Ising model on the three-layer fcc(111) film, with J₁, J₁′, J₁″, J₂ and J₃′

The infinite three-layer fcc(111) film consists of the integer points (x, y, z) with x − y ≡ z mod 3 and z = 0, 2 (type A) or 1 (type B), with metric R² = x² + xy + y² + 2z². Each site has a spin σ = ±1, and H = Σ J σᵢσⱼ, counting each pair once, with couplings labelled by symmetry class.

class | R² | example | pairs per site
1 | 3 | (0,0,0) to (1,1,0), A–A | 2
1′ | 3 | (0,0,0) to (1,0,1), A–B | 2
1″ | 3 | (1,0,1) to (0,2,1), B–B | 1
2 | 6 | (0,0,0) to (0,2,1), A–B | 2
3′ | 9 | (0,0,0) to (3,0,0), A–A, Δz = 0 | 2

Bound the ground-state energy per site, E₀, for (J₁, J₁′, J₁″, J₂, J₃′) = (4, 4, −2, 2, 1), (10, −10, 5, 4, −5), (12, −11, −11, −4, 9) and (10, 8, −3, 2, 5).

With spatial averages C = ⟨σᵢσⱼ⟩, the energy per site is E = 2J₁C₁ + 2J₁′C₁′ + J₁″C₁″ + 2J₂C₂ + 2J₃′C₃′. An inequality that holds in every state of a small cluster can be averaged over all the cluster's symmetry images. That makes it a linear constraint on these moments in any configuration, periodic or not. Below, a, b, c, … are the values on a cluster's sites, in order, and brackets give the classes of their pairs. Each step adds a constraint that the last optimum violates, and minimizes E again. The steps were picked from a wider search, with the final certificate known.

For (4, 4, −2, 2, 1), E = 8C₁ + 8C₁′ − 2C₁″ + 4C₂ + 2C₃′. Term by term, E ≥ −24 at the moments (C₁, C₁′, C₁″, C₂, C₃′) = (−1, −1, 1, −1, −1).
On the right triangle a (0,0,0), b (1,1,0), c (0,2,1) [ab in class 1; bc in 1′; ac in 2], ⟨(a+b+c)²⟩ = 3 + 2C₁ + 2C₁′ + 2C₂ ≥ 1, as the sum is odd, so L₁ = 1 + C₁ + C₁′ + C₂ ≥ 0. It was −2 at the last optimum; now linear programming gives E ≥ −16 at (−1, −1, 1, 1, −1).
On the right triangle a (0,0,0), b (1,0,1), c (0,2,1) [ab in 1′; bc in 1″; ac in 2], (a+b−c)² ≥ 1 gives L₂ = 1 + C₁′ − C₁″ − C₂ ≥ 0. It was −2; now E ≥ −12 at (−1, −1, −1, 1, −1).
On (2,−1,0), (0,0,0), (1,1,0) [all pairs in class 1], (a+b+c)² ≥ 1 gives L₃ = 1 + 3C₁ ≥ 0. It was −2; now E ≥ −32/3 at (−1/3, −1, −1/3, 1/3, −1).
On (0,0,0), (3,0,0), (1,0,1) [ac in 1′; bc in 2; ab in 3′], (a+b+c)² ≥ 1 gives L₄ = 1 + C₁′ + C₂ + C₃′ ≥ 0. It was −2/3; now E ≥ −28/3 at (−1/3, −1, −1/3, 1/3, −1/3).
On (0,0,0), (1,1,0), (1,0,1) [ab in 1; ac, bc in 1′], (a+b+c)² ≥ 1 gives L₅ = 1 + C₁ + 2C₁′ ≥ 0. It was −4/3, but (−1/3, −1/3, 1, −1/3, −1/3) still reaches −28/3.
On a (2,−1,0), b (0,0,0), c (3,0,0), d (1,1,0), e (1,0,1) [ab, ac, ad, bd, cd in 1; ae, be, de in 1′; ce in 2; bc in 3′], ⟨(a+b+c+d+e)²⟩ = 5 + 10C₁ + 6C₁′ + 2C₂ + 2C₃′ ≥ 1, so L₆ = 2 + 5C₁ + 3C₁′ + C₂ + C₃′ ≥ 0. It was −4/3; now E ≥ −8 at (0, −1/2, 1, −1/2, 0).
The certificate is E + 8 = 3L₁ + L₂ + L₄ + L₆ + (1 − C₁″), in which no term is negative. From above, a search of periodic cells suggests σ = −1 only at (0,0,0), (1,0,1), (2,1,1), (0,2,1), (1,3,1), (3,1,2), with periods (2,2,0), (−2,4,0) (12-site cell). Per cell 12 of 24, 18 of 24, 0 of 12, 18 of 24 and 12 of 24 pairs are antiparallel, which matches the optimum, so E₀ = −8.
Relative to the ordering energy (a uniformly random configuration’s energy minus this one’s), 8, the gap went 200%, 100%, 50%, 33%, 17%, 17%, 0, and dropping one constraint reopens it to 13% (L₁), 17% (L₄) or 17% (L₆). Dropping just L₂ costs nothing. For general couplings the multipliers are (5J₁′ + 5J₂ − 2J₁ − 10J₃′)/4 on L₁, (5J₁′ − 2J₁ − 3J₂ − 2J₃′)/4 on L₂, (J₁′ + J₂ + 6J₃′ − 2J₁)/4 on L₄, (2J₁ − J₁′ − J₂ + 2J₃′)/4 on L₆ and (2J₁ − 5J₁′ − 4J₁″ + 3J₂ + 2J₃′)/4 on (1 − C₁″). Varying J₂ alone, the proof holds for 2/3 ≤ J₂ ≤ 10/3.

For (10, −10, 5, 4, −5), E = 20C₁ − 20C₁′ + 5C₁″ + 8C₂ − 10C₃′. With L₁ to L₆, E ≥ −149/3 at (−1/3, 1, −1, −1, 1).
On the sites of L₅, (a+b−c)² ≥ 1 gives L₇ = 1 + C₁ − 2C₁′ ≥ 0. It was −4/3; now E ≥ −109/3 at (−1/3, 1/3, −1, −1, 1).
On the sites of L₄, (b+c−a)² ≥ 1 gives L₈ = 1 − C₁′ + C₂ − C₃′ ≥ 0. It was −4/3; now E ≥ −77/3 at (−1/3, 1/3, −1, 1/3, 1).
On (0,0,0), (0,−1,1), (1,0,1) [ab, ac in 1′; bc in 1″], (b+c−a)² ≥ 1 gives L₉ = 1 − 2C₁′ + C₁″ ≥ 0. It was −2/3; now E ≥ −67/3 at (−1/3, 1/3, −1/3, 1/3, 1).
On a (0,0,0), b (1,1,0), c (−1,2,0), d (1,0,1), e (0,2,1) [ab, ac, bc in 1; ad, bd, be, ce in 1′; de in 1″; ae, cd in 2], ⟨(a+b+c−d−e)²⟩ = 5 + 6C₁ − 8C₁′ + 2C₁″ − 4C₂ ≥ 1, so L₁₀ = 2 + 3C₁ − 4C₁′ + C₁″ − 2C₂ ≥ 0. It was −4/3; now E ≥ −65/3 at (−1/3, 0, −1, 0, 1).
On (1,0,1), (2,1,1), (0,2,1) [all pairs in class 1″], (a+b+c)² ≥ 1 gives L₁₁ = 1 + 3C₁″ ≥ 0. It was −2; now E ≥ −21 at (−1/3, 1/3, −1/3, −1/3, 1/3).
The certificate is E + 21 = (17/3)L₃ + 10L₈ + 3L₉ + L₁₀ + (1/3)L₁₁. Take σ = −1 only where y ≡ 0, 1 mod 4 (12-site cell). Per cell 16 of 24, 8 of 24, 8 of 12, 16 of 24 and 8 of 24 pairs are antiparallel, which matches the optimum, so E₀ = −21.
Relative to the ordering energy, 21, the gap went 137%, 73%, 22%, 6.3%, 3.2%, 0, and dropping one constraint reopens it to 13% (L₃), 57% (L₈), 6.3% (L₁₀) or 3.2% (L₁₁). Dropping just L₉ costs nothing. The simpler choice of σ = −1 only where x + y + z ≡ 0 mod 2 (6-site cell) has moments (−1/3, 1/3, −1/3, −1, −1/3), so the certificate's nonzero term is L₁₀ = 4/3, and it lies 4/3 above the lower bound.

For (12, −11, −11, −4, 9), E = 24C₁ − 22C₁′ − 11C₁″ − 8C₂ + 18C₃′. With L₁ to L₁₁, E ≥ −47 at (−1/3, 1/3, 1, 1/3, −1).
On (0,0,0), (3,0,0), (0,3,0) [all pairs in class 3′], (a+b+c)² ≥ 1 gives L₁₂ = 1 + 3C₃′ ≥ 0. It was −2; now E ≥ −35 at (−1/3, 1/3, 1, 1/3, −1/3).
On the sites of L₆, ⟨(a+b+c+d−e)²⟩ = 5 + 10C₁ − 6C₁′ − 2C₂ + 2C₃′ ≥ 1, so L₁₃ = 2 + 5C₁ − 3C₁′ − C₂ + C₃′ ≥ 0. It was −4/3; now E ≥ −31 at (1/9, 5/9, 1, 5/9, −1/3).
On the sites of L₄, (a+b−c)² ≥ 1 gives L₁₄ = 1 − C₁′ − C₂ + C₃′ ≥ 0. It was −4/9; now E ≥ −88/3 at (0, 1/2, 1, 1/6, −1/3).
On the sites of L₂, (a−b+c)² ≥ 1 gives L₁₅ = 1 − C₁′ − C₁″ + C₂ ≥ 0. It was −1/3; now E ≥ −143/5 at (−1/15, 1/3, 1, 1/3, −1/3).
On (0,0,0), (1,0,1), (2,1,1) [ab in 1′; bc in 1″; ac in a further class 3, with R² = 9], (a−b+c)² ≥ 1 gives 1 − C₁′ − C₁″ + C₃ ≥ 0. On a (0,0,0), b (3,0,0), c (1,1,0), d (0,3,0), e (1,0,1) [ac, bc, cd in 1; ae, ce in 1′; be in 2; de in 3; ab, ad, bd in 3′], ⟨(a+b+c+d−e)²⟩ = 5 + 6C₁ − 4C₁′ − 2C₂ + 6C₃′ − 2C₃ ≥ 1, so 2 + 3C₁ − 2C₁′ − C₂ + 3C₃′ − C₃ ≥ 0. Adding these two cancels C₃ and leaves L₁₆ = 3 + 3C₁ − 3C₁′ − C₁″ − C₂ + 3C₃′ ≥ 0. It was −8/15; now E ≥ −26 at (0, 1/2, 1, 1/2, 0).
The certificate is E + 26 = (15/8)L₁₃ + (3/2)L₁₄ + (1/4)L₁₅ + (39/8)L₁₆ + (47/8)(1 − C₁″). Take σ = +1 only at (0,0,0), (2,0,2), with periods (2,2,0), (−2,4,0) (12-site cell). Per cell 12 of 24, 6 of 24, 0 of 12, 6 of 24 and 12 of 24 pairs are antiparallel, which matches the optimum, so E₀ = −26.
Relative to the ordering energy, 26, the gap went 81%, 35%, 19%, 13%, 10%, 0, and dropping one constraint reopens it to 3.8% (L₁₃) or 10% (L₁₆). Dropping just L₁₄ or L₁₅ costs nothing. As C₃′ = −(3/8)L₁₃ − (1/2)L₁₄ − (1/4)L₁₅ + (5/8)L₁₆ − (3/8)(1 − C₁″), any configuration within ε of E₀ has −ε ≤ C₃′ ≤ (5/39)ε.

For (10, 8, −3, 2, 5), E = 20C₁ + 16C₁′ − 3C₁″ + 4C₂ + 10C₃′. With L₁ to L₁₆, E ≥ −43/3 at (−1/15, −1/3, 1, −1/3, −1/3).
On (0,0,0), (1,0,1), (2,1,1) [ab in 1′; bc in 1″; ac in 3], (a+b−c)² ≥ 1 gives 1 + C₁′ − C₁″ − C₃ ≥ 0. On a (0,0,0), b (3,0,0), c (1,1,0), d (0,3,0), e (1,0,1) [ac, bc, cd in 1; ae, ce in 1′; be in 2; de in 3; ab, ad, bd in 3′], ⟨(a+b+c+d+e)²⟩ = 5 + 6C₁ + 4C₁′ + 2C₂ + 6C₃′ + 2C₃ ≥ 1, so 2 + 3C₁ + 2C₁′ + C₂ + 3C₃′ + C₃ ≥ 0. Adding these two cancels C₃ and leaves L₁₇ = 3 + 3C₁ + 3C₁′ − C₁″ + C₂ + 3C₃′ ≥ 0. It was −8/15; now E ≥ −199/15 at (−1/15, −7/15, 7/15, 1/15, −1/3).
On a (3,−3,0), b (1,−2,0), c (4,−2,0), d (−1,−1,0), e (2,−1,0), f (0,0,0), g (3,0,0), k (−2,1,0), l (1,1,0), m (−1,2,0), o (2,2,0), p (0,3,0), r (2,−2,1), s (0,−1,1), t (3,−1,1), u (1,0,1), v (−1,1,1), w (2,1,1), β (0,2,1), add these lines, whose means follow the arrows:
  4(ef + el + fl) + 3(be + bf + eg + fm + gl + lm) + 2(ab + ae + bd + ce + cg + df + fk + go + km + lo + lp + mp) → 54C₁
  4(ar + br + bs + ct + ds + gt + gw + kv + mv + mβ + ow + pβ) + 3(er + et + fs + fv + lw + lβ) + 2(eu + fu + lu) → 72C₁′
  −(ru + su + tu + uv + uw + uβ) − 2(rs + rt + sv + tw + vβ + wβ) → −18C₁″
  2(af + ag + bc + bk + bl + cl + de + dm + em + eo + fg + fp + gp + kl + mo) → 30C₃′
Over 2¹⁹ states the least sum is −54, so L₁₈ = 9 + 9C₁ + 12C₁′ − 3C₁″ + 5C₃′ ≥ 0. It was −4/15; now E ≥ −119/9 at (−1/9, −7/18, 5/9, 1/18, −1/3).
The certificate is E + 119/9 = (1/2)L₂ + (5/2)L₆ + (2/9)L₁₂ + 2L₁₇ + (1/6)L₁₈. Take σ = −1 only where x − y ≡ 0, 2 mod 6 (6-site cell). Per cell 8 of 12, 6 of 12, 0 of 6, 6 of 12 and 8 of 12 pairs are antiparallel, and the moments are (−1/3, 0, 1, 0, −1/3), so −119/9 ≤ E₀ ≤ −13. The gap, (1/6)·(4/3) = 2/9, comes from L₁₈ = 4/3. The search did not close it.
Relative to the ordering energy, 13, the gap went 10%, 2.1%, 1.7%, and dropping one constraint widens it to 3.4% (L₂), 21% (L₆), 3.4% (L₁₂), 8.8% (L₁₇) or 2.1% (L₁₈). The simpler choice of σ = −1 on type A and σ = +1 on type B has moments (1, −1, 1, −1, 1), so the certificate's nonzero terms are L₆ = 4, L₁₂ = 4, L₁₇ = 4 and L₁₈ = 8, and it lies (5/2)·4 + (2/9)·4 + 2·4 + (1/6)·8 = 182/9 above the lower bound.

The searches whose results were kept took 2 s.